Exactly solvable pieces for the spin-1/2 Heisenberg model on a modulated square lattice, J = (3/4, 1/4, 1, 2/3)

Spins 1/2 sit on an infinite square lattice with a periodic pattern of couplings. Its 2D cell has six sites (A1, A2, B1, B2, C1, C2), and A2(1,0) is A2 shifted by (1,0) cells. Each cell's twelve bonds form four symmetry classes:
class 1, J₁ = 3/4: A1–A2, A1–A2(1,0) (making chains)
class 2, J₂ = 1/4: A1–B1, A1–B1(−1,0), A2–B2(0,−1), A2–B2(−1,−1) (making chains)
class 3, J₃ = 1: B1–C1, B1–C1(1,0), B2–C2, B2–C2(−1,0) (making chains)
class 4, J₄ = 2/3: C1–C2, C1–C2(−1,0) (making chains)
H = Σ J Sᵢ·Sⱼ counts each bond once, with ħ = 1. Bound the ground-state energy per site, e.

Decimal bounds are rounded outwards (lower ones down, upper ones up). Gaps and percentages come from the printed numbers.

Let cₖ be the mean of ⟨S·S⟩ over class k. The classes have 1/3, 2/3, 2/3 and 1/3 bonds per site, so e = (1/4)c₁ + (1/6)c₂ + (2/3)c₃ + (2/9)c₄. An operator inequality on a small piece, averaged over its symmetry copies, constrains c₁, c₂, c₃ and c₄ in any state. Minimizing e under such constraints gives a lower bound. A piece's sites are numbered as listed, and a sum of spins shares its letter with its quantum number.

Single bonds allow −3/4 ≤ c₁, c₂, c₃, c₄ ≤ 1/4, so e ≥ −47/48, with the optimum c = (−3/4, −3/4, −3/4, −3/4).

Stars.
(a) On the two-arm star {B1, C1, C1(1,0)}, K = S₂+S₃ and T = S₁+K give S₁·K = (1/2)T(T+1) − (1/2)K(K+1) − 3/8, with minimum −1 at (K, T) = (1, 1/2) (next 0 at (0, 1/2), then 1/2 at (1, 3/2)). Its two bonds of class 3 give 2c₃ ≥ −1, which the last optimum's −3/2 violates.
(b) On the three-arm star {A1, A2, B1, A2(1,0)}, K = S₂+S₃+S₄ and T = S₁+K give S₁·K = (1/2)T(T+1) − (1/2)K(K+1) − 3/8, with minimum −5/4 at (K, T) = (3/2, 1) (next −3/4 at (1/2, 0), then 1/4 at (1/2, 1)). Its bonds 1–2, 1–4 (class 1) and 1–3 (class 2) give 2c₁ + c₂ ≥ −5/4, which the last optimum's −9/4 violates.
(c) The three-arm star {B1, A1, C1, C1(1,0)} has the levels of (b). Its bonds 1–2 (class 2) and 1–3, 1–4 (class 3) give c₂ + 2c₃ ≥ −5/4, which the last optimum's −9/4 violates.
(d) The three-arm star {C1, B1, C2, B1(−1,0)} has the levels of (b). Its bonds 1–2, 1–4 (class 3) and 1–3 (class 4) give 2c₃ + c₄ ≥ −5/4, which the last optimum's −9/4 violates.
By (a), (b), (c) and (d), e = (5/72)(2c₃) + (1/8)(2c₁ + c₂) + (1/24)(c₂ + 2c₃) + (2/9)(2c₃ + c₄) ≥ −5/72 − 5/32 − 5/96 − 5/18 = −5/9, now at c = (−1/2, −1/4, −1/2, −1/4).

Complete multipartite pieces.
(e) On the square {A1, C1, B1, B1(−1,0)} (opposite corners first), K = S₁+S₂, L = S₃+S₄ and T = K+L give K·L = (1/2)T(T+1) − (1/2)L(L+1) − (1/2)K(K+1), with minimum −2 at (K, L, T) = (1, 1, 0) (next −1 at (1, 1, 1)). Its bonds 1–3, 1–4 (class 2) and 2–3, 2–4 (class 3) give 2c₂ + 2c₃ ≥ −2, which the last optimum's −3/2 satisfies.
They gain nothing, as c = (−1/2, −1/4, −1/2, −1/4) still satisfies all 3 inequalities kept for these pieces. The others are 2c₁ + 2c₂ ≥ −2, from equal weights on the square {A1, A1(1,0), B1, A2(1,0)} (opposite corners first); and 2c₃ + 2c₄ ≥ −2, from equal weights on the square {B1, C2, C1, C1(1,0)} (opposite corners first).

Trial states give upper bounds.
Put A2, B1 and C2 down and A1, B2 and C1 up in every cell. Then 2 of 2, 4 of 4, 4 of 4 and 2 of 2 bonds are antiparallel, so c = (−1/4, −1/4, −1/4, −1/4) and e ≤ −47/144 < −0.3263.
On each antiparallel bond of class 1 or 3, with i up and j down, now apply exp(−2iθ SˣᵢSʸⱼ), and write s = sin θ, u = cos θ. These gates commute, and a partner of spin S shortens a site's mean spin by u^(2S). Summing 2S over a site's partners gives m = 2. With g = uᵐ⁻¹, a gated bond's ⟨S·S⟩ is multiplied by gᵢgⱼ + s(gᵢ + gⱼ), and any other's by u^(2S) for each partner that its ends don't share:
  c₁ = −(1/4)u² − (1/2)su
  c₂ = −(1/4)u⁴
  c₃ = −(1/4)u² − (1/2)su
  c₄ = −(1/4)u⁴
At s = 0.42, c ≈ (−0.39648, −0.16958, −0.39648, −0.16958) and e ≤ −0.4293.
Or isolate the bond {A1, A2} and the bonds {B1, C1} and {B2, C2}, repeated in every cell. Rotation-averaged ground states make all other bonds vanish. So e ≤ (−9/16 − 2 × 3/4)/6 = −11/32 = −0.34375.

Each row keeps the pieces above it, except in the last column. Gaps run from the exact fractions above to the −0.4293 of the gated state, relative to its magnitude.
pieces added | inequalities kept for these pieces (the strongest for each left side) | e ≥ | gap | e ≥ from these and single bonds
single bonds | 8 | −0.9792 | 128% | −0.9792
stars | 13 | −0.5556 | 29% | −0.5556
complete multipartite pieces | 3 | −0.5556 | 29% | −0.7848
The last column also rests on:
  for complete multipartite pieces, e = (1/4)c₁ + (5/18)c₃ + (1/12)(2c₂ + 2c₃) + (1/9)(2c₃ + 2c₄) ≥ −3/16 − 5/24 − 1/6 − 2/9 = −113/144
Of the inequalities kept in all rows together, nine aren't printed above, as no bound in the table needs them.

So −0.5556 ≤ e ≤ −0.4293. The gated state leaves slack 0.2070 in (a), 0.2875 in (b), 0.2875 in (c) and 0.2875 in (d). Multiplied by 5/72, 1/8, 1/24 and 2/9, that is 11.4%, 28.5%, 9.5% and 50.6% of the gap of 0.1263. With e ≤ −0.4293, single bonds and the lettered inequalities force c₁ ≤ 0.117; −0.500 ≤ c₃ ≤ −0.112.